Ground-state bootstrap of a Kerr oscillator with one- and three-photon driving

A bosonic mode a has, with no cut-off on the number of quanta,
  H = 0.25a†³a³ + 0.5a†²a² − a†a − 0.25(a† + a) + (a†³ + a³) − 0.25(a†²a + a†a²).
Bound its lowest eigenvalue E₀ on both sides.

Bounds, including derived ones, are rounded outwards (lower ones down, upper ones up). Widths and growth factors come from the printed numbers, and keep two significant digits.

Means are taken in a ground state, averaged over complex conjugation, so they are real. The equation of motion is
  [a, H] = 0.75a†²a³ + a†a² + 3a†² − 0.5a†a − 0.25a² − a − 0.25
For y(m, n) = ⟨a†ᵐaⁿ⟩, stationarity is the recursion
  0.75(m − n) y(m + 2, n + 2) + 0.25(m − n)(3m + 3n + 1) y(m + 1, n + 1) − 3n y(m + 2, n − 1) − 0.25(m − 2n) y(m + 1, n) − 0.25(2m − n) y(m, n + 1) + 3m y(m − 1, n + 2) + 0.25(m − n)(m² + mn + n² − m − n − 4) y(m, n) − 3n(n − 1) y(m + 1, n − 2) + 0.25n² y(m, n − 1) − 0.25m² y(m − 1, n) + 3m(m − 1) y(m − 2, n + 1) − n(n − 2)(n − 1) y(m, n − 3) + m(m − 2)(m − 1) y(m − 3, n) = 0
Some of its first cases, as ⟨[O, H]⟩ = 0, are
  O = a: 0.75⟨a†²a³⟩ + ⟨a†a²⟩ + 2.75⟨a²⟩ − 0.5⟨a†a⟩ − ⟨a⟩ − 0.25 = 0
  O = a²: 1.5⟨a†²a⁴⟩ + 3.5⟨a†a³⟩ − 0.5⟨a³⟩ + 5⟨a†a²⟩ − ⟨a²⟩ + 5⟨a⟩ = 0
  O = a†a²: 0.75⟨a†³a⁴⟩ + 2.5⟨a†²a³⟩ − 3⟨a⁴⟩ + 6⟨a†a³⟩ − 0.75⟨a†²a²⟩ + 6.25⟨a²⟩ − ⟨a†a⟩ = 0
  O = a³: 2.25⟨a†²a⁵⟩ + 7.5⟨a†a⁴⟩ − 0.75⟨a⁴⟩ − 1.5⟨a†a³⟩ + 9⟨a†²a²⟩ + 1.5⟨a³⟩ − 2.25⟨a²⟩ + 18⟨a†a⟩ + 6 = 0
No operator lowers the ground energy, so ⟨O†[H, O]⟩ ≥ 0:
  O = a: −0.75⟨a†³a³⟩ − ⟨a†²a²⟩ − 3⟨a³⟩ + 0.75⟨a†a²⟩ + ⟨a†a⟩ + 0.25⟨a⟩ ≥ 0
  O = a†: 0.75⟨a†³a³⟩ + 3.25⟨a†²a²⟩ + 3⟨a³⟩ − 0.75⟨a†a²⟩ + ⟨a†a⟩ − 1.25⟨a⟩ − 1 ≥ 0
  O = a†a: −9⟨a³⟩ + 0.25⟨a†a²⟩ + 0.25⟨a⟩ ≥ 0
  O = a²: −1.5⟨a†⁴a⁴⟩ − 3.5⟨a†³a³⟩ − 6⟨a†a⁴⟩ + 1.5⟨a†²a³⟩ + ⟨a†²a²⟩ − 6⟨a³⟩ + ⟨a†a²⟩ ≥ 0
  O = a†²: 1.5⟨a†⁴a⁴⟩ + 15.5⟨a†³a³⟩ + 6⟨a†a⁴⟩ − 1.5⟨a†²a³⟩ + 38⟨a†²a²⟩ + 18⟨a³⟩ − 8⟨a†a²⟩ + 17⟨a†a⟩ − 7⟨a⟩ − 2 ≥ 0

For a short certificate, H equals −5.4 + v†Gv, where the positive pivots of G's Gaussian elimination show that it is a sum of squares:
  v = (a³, a², a†a, a†², a, a†, 1), G = [0.25, 0, 0, 0, −0.04612, 0.02827, 0.8624; 0, 0.05321, −0.07168, −0.02827, −0.06259, 0.08622, 0.1713; 0, −0.07168, 0.4113, 0.1178, 0.15481, −0.2598, −0.9313; 0, −0.02827, 0.1178, 0.03549, 0.05138, −0.08242, −0.2685; −0.04612, −0.06259, 0.15481, 0.05138, 0.09974, −0.1384, −0.5189; 0.02827, 0.08622, −0.2598, −0.08242, −0.1384, 0.2096, 0.69354; 0.8624, 0.1713, −0.9313, −0.2685, −0.5189, 0.69354, 5.11942], pivots ≈ 0.25, 0.053, 0.31, 2.8×10⁻⁴, 0.0016, 6.9×10⁻⁴, 0.032
So E₀ ≥ −5.4.

By themselves, squares O†O with O above degree 3 add nothing, since their leading terms can't cancel. They count in the rows that impose both ⟨O†O⟩ ≥ 0 and ⟨O†[H, O]⟩ ≥ 0. The table has the least and greatest ⟨H⟩ that the constraints allow, for all O up to a degree, from exactly checked semidefinite duals. The width between them is relative to 0.225, the best upper bound's gain over the best coherent state, whose energy is about −4.878.

constraints | free moments | lower | upper | width | seconds
squares only | 15 | −5.201 | none | — | 0.03
both, degree 3 | 18 | −5.201 | −0.877 | 19 | 0.1
both, degree 4 | 23 | −5.1058 | −1.596 | 16 | 0.1
both, degree 5 | 28 | −5.1028053 | −4.113 | 4.4 | 0.3
both, degree 6 | 33 | −5.102798382 | −5.000 | 0.46 | 0.7
both, degree 7 | 38 | −5.102798382 | −5.102798381 | 4.4×10⁻⁹ | 1

A trial state with 70 oscillator states gives E₀ ≤ −5.102798381. With constraints left out at degree 6, and a looser tolerance that alone can cost up to 3×10⁻⁹, each bound's distance from the opposite end of the best interval, [−5.102798382, −5.102798381], grows by the factor in brackets:

restriction | lower | upper
O above degree 3 only annihilates | −5.118 (×1.5×10⁷) | −2.925 (×21)
O above degree 3 has at most one creation operator | −5.10317 (×3.7×10⁵) | −3.546 (×15)
⟨O†[H, O]⟩ ≥ 0 only to degree 5, stationarity kept | −5.102798387 (×6.0) | −4.818 (×2.8)
⟨O†O⟩ only to degree 5 | −5.10279883 (×450) | −4.906 (×1.9)

With ⟨H⟩ at most the trial state's energy, the constraints bound other means, beside uncertified values.

mean of | certified at degree 6 | an optimum with squares only
a†a | [2.42508, 2.42509] | 2.43
a†²a² | [5.04138, 5.04139] | 4.89
a† + a | [1.74901, 1.74902] | 1.71
a†² + a² | [−1.69586, −1.69585] | −1.54

The best coherent state, rounded to a = 0.8 + 1.3i, gives E₀ ≤ −4.873. The ratio ⟨a†²a²⟩/⟨a†a⟩² is in [0.8572, 0.8573], so the number distribution is narrower than Poisson's.